The monomer–dimer gas on a three-dimensional net with coordination 4

The infinite net has sites A, B and C in each cell (r₁,r₂,r₃). The bonds are A–B, A–C, A–C(1,0,0), A–C(0,−1,0), B–B(0,0,1), B–C and their translates, where a bare letter means cell 0. Dimers cover bonds, no two sharing a site, with activity z = 1. Bound the pressure p = lim (ln Z)/N per site.

Bounds are rounded outwards (lower ones down, upper ones up). Gaps and percentages come from the printed numbers.

By Heilmann–Lieb the matching polynomial's roots are real, with squares x ≤ 4(4 − 1) = 12. So p is the mean of g(x) = ½ ln(1 + x), whose derivatives alternate in sign. By Godsil, ⟨xᵏ⟩ counts closed walks of length 2k on the tree of self-avoiding paths.

From A or C, the paths of 1, 2, … steps number 4, 12, 34, 98, 282, and the closed walks of 2, 4, … steps 4, 4² + 4×3 = 28, 4³ + 2×4×12 + 4×3² + 34 = 230, then 2044 and 19054.
From B, the paths of 1, 2, … steps number 4, 12, 34, 98, 282, and the closed walks of 2, 4, … steps 4, 4² + 4×3 = 28, 4³ + 2×4×12 + 4×3² + 34 = 230, then 2044 and 19054.
With one ring of 3 bonds per cell, the mean first departs from that on the tree of all non-reversing paths at k = 3: 232 − 6×1/3 = 230.

For k = 0, 1, …, the moments mₖ = ⟨xᵏ⟩ begin 1, 4, 28, 230, 2044, 19054, 183470, 5426090/3. The means of (12 − x)xᵏ begin 8, 20, 106, 716, 5474, 45178.

A Gauss, Radau or Lobatto rule replaces the spectrum by a few weighted nodes with the same moments up to order K, fixing none, one or both ends of x's range as nodes. The others are the roots of a polynomial that is orthogonal under the weight which vanishes at those ends. The rule integrates a Hermite interpolant of g, whose remainder has one sign, so rules with a node at 0 give lower bounds and the others upper bounds.
K = 1: Lobatto gives (2/3) g(0) + (1/3) g(12), so p ≥ 0.427.
   Gauss gives g(4), so p ≤ 0.805.
K = 2: Radau gives (3/7) g(0) + (4/7) g(7), so p ≥ 0.594.
   Radau gives (16/19) g(5/2) + (3/19) g(12) ≈ 0.5275 + 0.2025, so p ≤ 0.730.
K = 3: Lobatto gives (56/159) g(0) + 0.5632 g(53/10) + (17/201) g(12) ≈ 0 + 0.518 + 0.108, so p ≥ 0.626.
   Gauss, from the roots of 6x² − 59x + 68, gives (27/43) g(4/3) + (16/43) g(17/2) ≈ 0.266 + 0.419, so p ≤ 0.685.
K = 4: Radau, from the roots of 34x² − 434x + 1083, gives (299/1083) g(0) + 0.4660 g(3.402) + 0.25789 g(9.3625) ≈ 0 + 0.345 + 0.301, so p ≥ 0.646.
   Radau, from the roots of 112x² − 902x + 771, gives 0.5440 g(0.9721) + 0.4068 g(7.081) + (299/6075) g(12) ≈ 0.185 + 0.425 + 0.063, so p ≤ 0.673.
K = 5: Lobatto, from the roots of 771x² − 8396x + 16897, gives 0.2416 g(0) + 0.42298 g(2.6644) + 0.3053 g(8.225) + 0.03015 g(12) ≈ 0 + 0.2747 + 0.3392 + 0.0387, so p ≥ 0.652.
   Gauss, from the roots of 299x³ − 4684x² + 18053x − 9830, gives 0.4495 g(0.6494) + 0.3640 g(5.111) + 0.1865 g(9.905) ≈ 0.1125 + 0.3294 + 0.2228, so p ≤ 0.665.
K = 6: Radau, from the roots of 4915x³ − 91098x² + 476763x − 610771, gives 0.2030 g(0) + 0.36309 g(1.9004) + 0.293665 g(6.37162) + 0.14020 g(10.263) ≈ 0 + 0.19332 + 0.29332 + 0.16975, so p ≥ 0.6563.
   Radau, from the roots of 1289x³ − 17748x² + 58137x − 25547, gives 0.4043 g(0.5184) + 0.342557 g(4.24619) + 0.23411 g(9.0043) + 0.01899 g(12) ≈ 0.08443 + 0.28389 + 0.26958 + 0.02435, so p ≤ 0.6623.

Gaps are relative to the last row's midpoint, p ≈ 0.659, and some odd K are skipped.
K | p ≥ | p ≤ | gap/p
6 | 0.6563 | 0.6623 | 0.91%
7 | 0.6575 | 0.6605 | 0.46%
8 | 0.6584 | 0.6600 | 0.24%
10 | 0.65897 | 0.65935 | 0.058%
12 | 0.659105 | 0.659204 | 0.015%
14 | 0.659138 | 0.659166 | 0.0042%
16 | 0.6591477 | 0.6591552 | 0.0011%
These rules and 16 exact moments took 3 s. The Mayer series begins 2 − 7 + 115/3 − 511/2 ≈ −222.2, with growing terms. Over a range of z, K = 8 gives:
z | p ≥ | p ≤
1/4 | 0.299643 | 0.299654
1/2 | 0.45903 | 0.45921
1 | 0.6584 | 0.6600
2 | 0.8911 | 0.8980
4 | 1.147 | 1.169
10 | 1.509 | 1.567

The covered share of the sites is ρ = ⟨zx/(1 + zx)⟩. Its derivatives in x alternate too, and the rules without the top node are Padé approximants. These are the first few.
ρ ≤ 4z/(1 + 4z) = 0.8000
ρ ≥ 4z/(1 + 7z) = 0.5000
ρ ≤ (24z + 68z²)/(6 + 59z + 68z²) ≤ 0.6918
ρ ≥ (136z + 784z²)/(34 + 434z + 1083z²) ≥ 0.5931
ρ ≤ (1196z + 10364z² + 9830z³)/(299 + 4684z + 18053z² + 9830z³) ≤ 0.6509
K = 16 gives 0.631002 ≤ ρ ≤ 0.631076. The Bethe approximation, which ignores rings, gives p ≈ 0.6614, and that lies 0.34% of p above the upper bound. As z → ∞, the upper rule for ½⟨ln x⟩ puts the entropy of close-packed dimers at most 0.3118 per site, where the Brègman–Kahn–Lovász bound ln(4!)/8 is 0.3973.